He⁺ in a spherical cavity with a metal wall: local-energy bounds

In atomic units, H = −½∇² − 2/r + 1 − 1/(4 − r²) acts in the 3D continuum region r < 2, with ψ = 0 at r = 2. The last two terms are the potentials of the charge that the nucleus and the electron induce on the grounded wall. Bound E, the lowest level with ℓ = 0, from both sides. Levels are counted within that sector.

Bounds are rounded outwards (lower ones down, upper ones up). Gaps come from the printed numbers.

Put r = 2x and write the radial function as f(x). On 0 < x < 1,
  Hf = [−(x − x³)f″ − (2 − 2x²)f′ − (8 − 6x − 8x² + 8x³)f]/(8x − 8x³).
The boundary condition is f(1) = 0. If f > 0 inside, E lies between the extremes of the local energy e = Hf/f (Barta). For e to stay finite, f needs f′(0) = −4f(0) (the cusp) and f″(1) = −f′(1).

For f = a₀ + a₁x + a₂x² + a₃x³ that means 4a₀ + a₁ = 0, a₀ + a₁ + a₂ + a₃ = 0 and a₁ + 4a₂ + 9a₃ = 0, so f = 5 − 20x + 23x² − 8x³ = (1 − x)(5 − 15x + 8x²). It has a zero between 0 and 1/2, since f(1/2) = −1/4, and gives no bound.

Degree 5 allows:
  f = (1 − x)(12 − 36x + 54x² − 39x³ + 11x⁴) = 12 − 48x + 90x² − 93x³ + 50x⁴ − 11x⁵,
  f′ = −48 + 180x − 279x² + 200x³ − 55x⁴,
  f″ = 180 − 558x + 600x² − 220x³,
  (8x − 8x³)·Hf = −84x + 108x² + 344x³ − 640x⁴ − 76x⁵ + 748x⁶ − 488x⁷ + 88x⁸,
  e = (−21 − 15x + 77x² + 9x³ − 78x⁴ + 22x⁵)/(24 − 48x + 36x² + 30x³ − 56x⁴ + 22x⁵).
Expand both polynomials in x^j(1 − x)^(5 − j):
j | numerator | denominator | ratio
0 | −21 | 24 | −0.88
1 | −120 | 72 | −1.67
2 | −193 | 84 | −2.30
3 | −60 | 90 | −0.67
4 | 6 | 40 | 0.15
5 | −6 | 8 | −0.75
The denominators are positive, so f has no other zero and e is a weighted mean of the ratios. Rows 2 and 4 prove −2.30 ≤ E ≤ 0.15. Subdivision sharpens that to −1.44 ≤ E ≤ −0.43, with e least near x = 0.34.

Degree 7 does better:
  f = (1 − x)(15 − 45x + 74x² − 78x³ + 54x⁴ − 22x⁵ + 4x⁶) = 15 − 60x + 119x² − 152x³ + 132x⁴ − 76x⁵ + 26x⁶ − 4x⁷,
  f′ = −60 + 238x − 456x² + 528x³ − 380x⁴ + 156x⁵ − 28x⁶,
  f″ = 238 − 912x + 1584x² − 1520x³ + 780x⁴ − 168x⁵,
  (8x − 8x³)·Hf = −144x + 512x² − 596x³ − 80x⁴ + 780x⁵ − 448x⁶ − 384x⁷ + 568x⁸ − 240x⁹ + 32x¹⁰,
  e = (−36 + 56x − x² − 78x³ + 40x⁴ + 46x⁵ − 44x⁶ + 8x⁷)/(30 − 60x + 58x² − 8x³ − 48x⁴ + 64x⁵ − 36x⁶ + 8x⁷).
Expand both polynomials in x^j(1 − x)^(7 − j):
j | numerator | denominator | ratio
0 | −36 | 30 | −1.200
1 | −196 | 150 | −1.307
2 | −421 | 328 | −1.284
3 | −503 | 432 | −1.164
4 | −422 | 350 | −1.206
5 | −228 | 182 | −1.253
6 | −65 | 56 | −1.161
7 | −9 | 8 | −1.125
Rows 1 and 7 prove −1.307 ≤ E ≤ −1.125. Subdivision sharpens that to −1.258 ≤ E ≤ −1.125, with e least near x = 0.23.

The next level in the sector is Δ ≈ 3.45 higher. Polynomials fitted to flatten e about a numerical solution's energy, checked exactly, give:
degree | lower | upper | gap/Δ | seconds
5 | −1.53 | −0.77 | 0.22 | 0.007
7 | −1.250 | −1.228 | 0.0064 | 0.01
9 | −1.23997 | −1.23968 | 8.4e-5 | 0.01
11 | −1.23982675 | −1.23982606 | 2.0e-7 | 0.01

At E ≈ −1.240 the eigenfunction's series begins 1 − 4x + 7.99x² − 10.6x³ + 10.5x⁴ − 8.18x⁵, and f/15 begins 1 − 4x + 7.93x² − 10.1x³ + 8.8x⁴ − 5.07x⁵. The printed f of degree 7 has ⟨r⟩ ≈ 0.6893, against 0.6861 for the eigenfunction (both uncertified). Its bounds are 0.039 Δ apart, while its mean energy is only 2.4e-5 Δ above E (from unrounded values).

The sector's lowest level of H + gr² is concave in g, with slope ⟨r²⟩. Local-energy bounds put it above −1.233895 at g = 0.01, above −1.245778 at g = −0.01 and below −1.239826 at g = 0. The two chords give 0.5931 ≤ ⟨r²⟩ ≤ 0.5952.